Handy–Bessis bounds for the well 2x⁶ − 3x⁴ − 3x³

A particle on the whole line has H = p² + V, with V = 2x⁶ − 3x⁴ − 3x³ and ħ = 2m = 1. Bound the lowest level, E₀.

Bounds, including derived ones, are rounded outwards (lower ones down, upper ones up). Widths come from the printed numbers.

The lowest state has no node, so μₜ = ∫xᵗψ dx are the moments of a positive measure. For a test function h, (H − E)h = R with
  R = −h″ + (2x⁶ − 3x⁴ − 3x³ − E)h.
At E = E₀, ∫Rψ dx = 0. Taking h = xᵗ gives
  2μₜ₊₆ − 3μₜ₊₄ − 3μₜ₊₃ − Eμₜ − t(t − 1)μₜ₋₂ = 0
With μ₀ = 1, in terms of E, μ₁, μ₂, μ₃, μ₄ and μ₅,
  μ₆ = 0.5E + 1.5μ₃ + 1.5μ₄
  μ₇ = 0.5Eμ₁ + 1.5μ₄ + 1.5μ₅
  μ₈ = 1 + 0.75E + 0.5Eμ₂ + 2.25μ₃ + 2.25μ₄ + 1.5μ₅
  μ₉ = 0.75E + 3μ₁ + 0.75Eμ₁ + 2.25μ₃ + 0.5Eμ₃ + 4.5μ₄ + 2.25μ₅

Their Hankel matrix must be positive. For instance,
  μ₄μ₆ − μ₅² = 0.5Eμ₄ + 1.5μ₃μ₄ + 1.5μ₄² − μ₅² ≥ 0
Where that fails, some h has R > 0, which the integral above forbids at E₀. At E = −3,
  h = x⁶ − 7x⁴ + 14x² − 8x + 12.5
  h″ = 30x⁴ − 84x² + 28
  R = 2x¹² − 17x¹⁰ − 3x⁹ + 49x⁸ + 5x⁷ − 14x⁶ − 18x⁵ − 64.5x⁴ − 37.5x³ + 126x² − 24x + 9.5
R is positive, with minimum 1.5 at x ≈ 1.27. As h > 0 too, the local energy E + R/h exceeds E, and E₀ > −3 (Barta).
At E = 1,
  h = x⁸ − 10x⁶ − 10x⁵ + 20x⁴ + 90x³ + 100x² − 190x − 300
  h″ = 56x⁶ − 300x⁴ − 200x³ + 240x² + 540x + 200
  R = 2x¹⁴ − 23x¹² − 23x¹¹ + 70x¹⁰ + 240x⁹ + 169x⁸ − 710x⁷ − 1216x⁶ + 280x⁵ + 1750x⁴ + 1010x³ − 340x² − 350x + 100
R is positive, with minimum 3.8 at x ≈ 0.333. Here h changes sign at x ≈ −1.56 and 1.81. Kept only where h < 0, so that hR < 0, the test function is a trial state of energy below E, so E₀ < 1.
The table has the best bounds found as more moments are used, each with an exactly checked h. Diagonalization guides the search for E. The interval's width is relative to the first excitation energy, E₁ − E₀ ≈ 3.38.

moments up to | matrix size | E₀ | width | seconds
x⁶ | 4 | ≥ −5.6 | — | 0.01
x⁸ | 5 | ≥ −5.6 | — | 0.01
x¹⁰ | 6 | ≥ −4.1 | — | 0.02
x¹² | 7 | [−2.3, 1.2] | 1.0 | 0.02
x¹⁴ | 8 | [−2.1, 0.5] | 0.77 | 0.03
x¹⁶ | 9 | [−1.8, −0.46] | 0.40 | 0.03
x²⁰ | 11 | [−1.04, −0.72] | 0.095 | 0.05
x²⁴ | 13 | [−0.940, −0.873] | 0.020 | 0.07
x²⁸ | 15 | [−0.922, −0.9092] | 0.0038 | 0.1
x³² | 17 | [−0.9136, −0.9112] | 7.1×10⁻⁴ | 0.1
x⁴⁰ | 21 | [−0.912868, −0.912797] | 2.1×10⁻⁵ | 0.3

Any positive factor may multiply both the measure and the test function, which changes the recursion. With moments up to x²⁰, and factors scaled to the diagonalized state's size:

factor | E₀ | width
exp(−0.1x²) | [−1.01, −0.72] | 0.086
exp(−0.3x²) | [−0.98, −0.74] | 0.071
exp(−0.7x²) | [−1.02, −0.84] | 0.053
exp(−0.04x⁴) | [−0.958, −0.79] | 0.050
exp(−0.1x⁴) | [−0.929, −0.875] | 0.016
exp(−0.2x⁴) | [−0.919, −0.9112] | 0.0023

With the factor exp(−0.2x⁴),
  R = −h″ + 1.6x³h′ + (1.36x⁶ − 3x⁴ − 3x³ + 2.4x² − E)h
  1.36μₜ₊₆ − 3μₜ₊₄ − 3μₜ₊₃ + 0.8(2t + 3)μₜ₊₂ − Eμₜ − t(t − 1)μₜ₋₂ = 0
At E = −1.8,
  h = x⁶ − 10x⁵ + 120x³ + 300x² + 300x + 360
  h′ = 6x⁵ − 50x⁴ + 360x² + 600x + 300
  h″ = 30x⁴ − 200x³ + 720x + 600
  R = 1.36x¹² − 13.6x¹¹ − 3x¹⁰ + 190.2x⁹ + 450x⁸ − 56x⁷ − 768.6x⁶ − 954x⁵ − 330x⁴ + 536x³ + 1404x² − 180x + 48
R is positive, with minimum 35 at x ≈ 1.20. Also h > 0, so E₀ > −1.8.
At E = −0.7,
  h = x⁶ + x⁵ − 2x⁴ − 3x³ − 4.2x² − 10.7x − 8.7
  h′ = 6x⁵ + 5x⁴ − 8x³ − 9x² − 8.4x − 10.7
  h″ = 30x⁴ + 20x³ − 24x² − 18x − 8.4
  R = 1.36x¹² + 1.36x¹¹ − 5.72x¹⁰ − 10.08x⁹ + 9.288x⁸ + 10.848x⁷ − 7.132x⁶ + 23.8x⁵ + 3.28x⁴ − 38.8x³ + 0.18x² + 10.51x + 2.31
R is positive, with minimum 0.080 at x ≈ 0.867. Here h changes sign at x ≈ −1.28 and 2.04, so E₀ < −0.7.

moments up to | E₀ with this factor | width | seconds
x⁶ | ≥ −4.9 | — | 0.01
x⁸ | [−2.0, 2.1] | 1.2 | 0.02
x¹⁰ | [−1.9, 0.3] | 0.65 | 0.02
x¹² | [−1.6, −0.74] | 0.25 | 0.02
x¹⁴ | [−1.02, −0.74] | 0.083 | 0.03
x¹⁶ | [−0.925, −0.85] | 0.022 | 0.04
x²⁰ | [−0.919, −0.9112] | 0.0023 | 0.05
x²⁴ | [−0.91290, −0.91258] | 9.5×10⁻⁵ | 0.08
x²⁸ | [−0.912851, −0.912806] | 1.3×10⁻⁵ | 0.1
x³² | [−0.9128221, −0.91282083] | 3.8×10⁻⁷ | 0.2
x⁴⁰ | [−0.91282117, −0.91282115] | 5.9×10⁻⁹ | 0.3

Perturbation theory about the oscillator 1.96x², whose lowest state is exp(−0.7x²), multiplies that state by 1 + h₁ + h₂ + …, with
  h₁ = (15750x + 4953x² + 7350x³ − 1050x⁴ − 2450x⁶)/20580
Its partial sums, of the terms as rounded, compare with the best bounds on E₀ as follows.

order | energy term | sum | (sum − nearer bound)/(E₁ − E₀)
0 and 1 | 3151/3430 ≈ 0.92 | 0.92 | 0.54
2 | ≈ −4.48 | −3.56 | −0.78
3 | ≈ 82.39 | 78.83 | 24

Let E* be the lowest level for V = 2x⁶ − 1.5x⁴ − 3x³. With test functions exp(−0.2x⁴) h,
  R = −h″ + 1.6x³h′ + (1.36x⁶ − 1.5x⁴ − 3x³ + 2.4x² − E)h
  1.36μₜ₊₆ − 1.5μₜ₊₄ − 3μₜ₊₃ + 0.8(2t + 3)μₜ₊₂ − Eμₜ − t(t − 1)μₜ₋₂ = 0
  μ₆ = (50E − 120μ₂ + 150μ₃ + 75μ₄)/68
  μ₇ = (50Eμ₁ − 200μ₃ + 150μ₄ + 75μ₅)/68
  μ₈ = (6800 + 3750E − 9000μ₂ + 3400Eμ₂ + 11250μ₃ − 13415μ₄ + 10200μ₅)/4624
At E = −0.4,
  h = x² + 10x + 30
  h′ = 2x + 10
  h″ = 2
  R = 1.36x⁸ + 13.6x⁷ + 39.3x⁶ − 18x⁵ − 69.4x⁴ − 50x³ + 72.4x² + 4x + 10
R is positive, with minimum 2.6 at x ≈ 1.04. Also h > 0, so E* > −0.4.
At E = 0.7,
  h = x⁶ + 2x⁵ − x⁴ + 4x³ + 8x² − 40x − 57.6
  h′ = 6x⁵ + 10x⁴ − 4x³ + 12x² + 16x − 40
  h″ = 30x⁴ + 40x³ − 12x² + 24x + 16
  R = 1.36x¹² + 2.72x¹¹ − 2.86x¹⁰ − 0.56x⁹ + 18.38x⁸ − 36.6x⁷ − 111.836x⁶ + 63.4x⁵ + 221.9x⁴ − 30x³ − 131.84x² + 4x + 24.32
R is positive, with minimum 0.25 at x ≈ 0.638. Here h changes sign at x ≈ −1.62 and 1.88, so E* < 0.7.
Moments up to x⁴⁰ put E* in [0.44462155, 0.44462158], and E* − E₀ in [1.35744270, 1.35744275].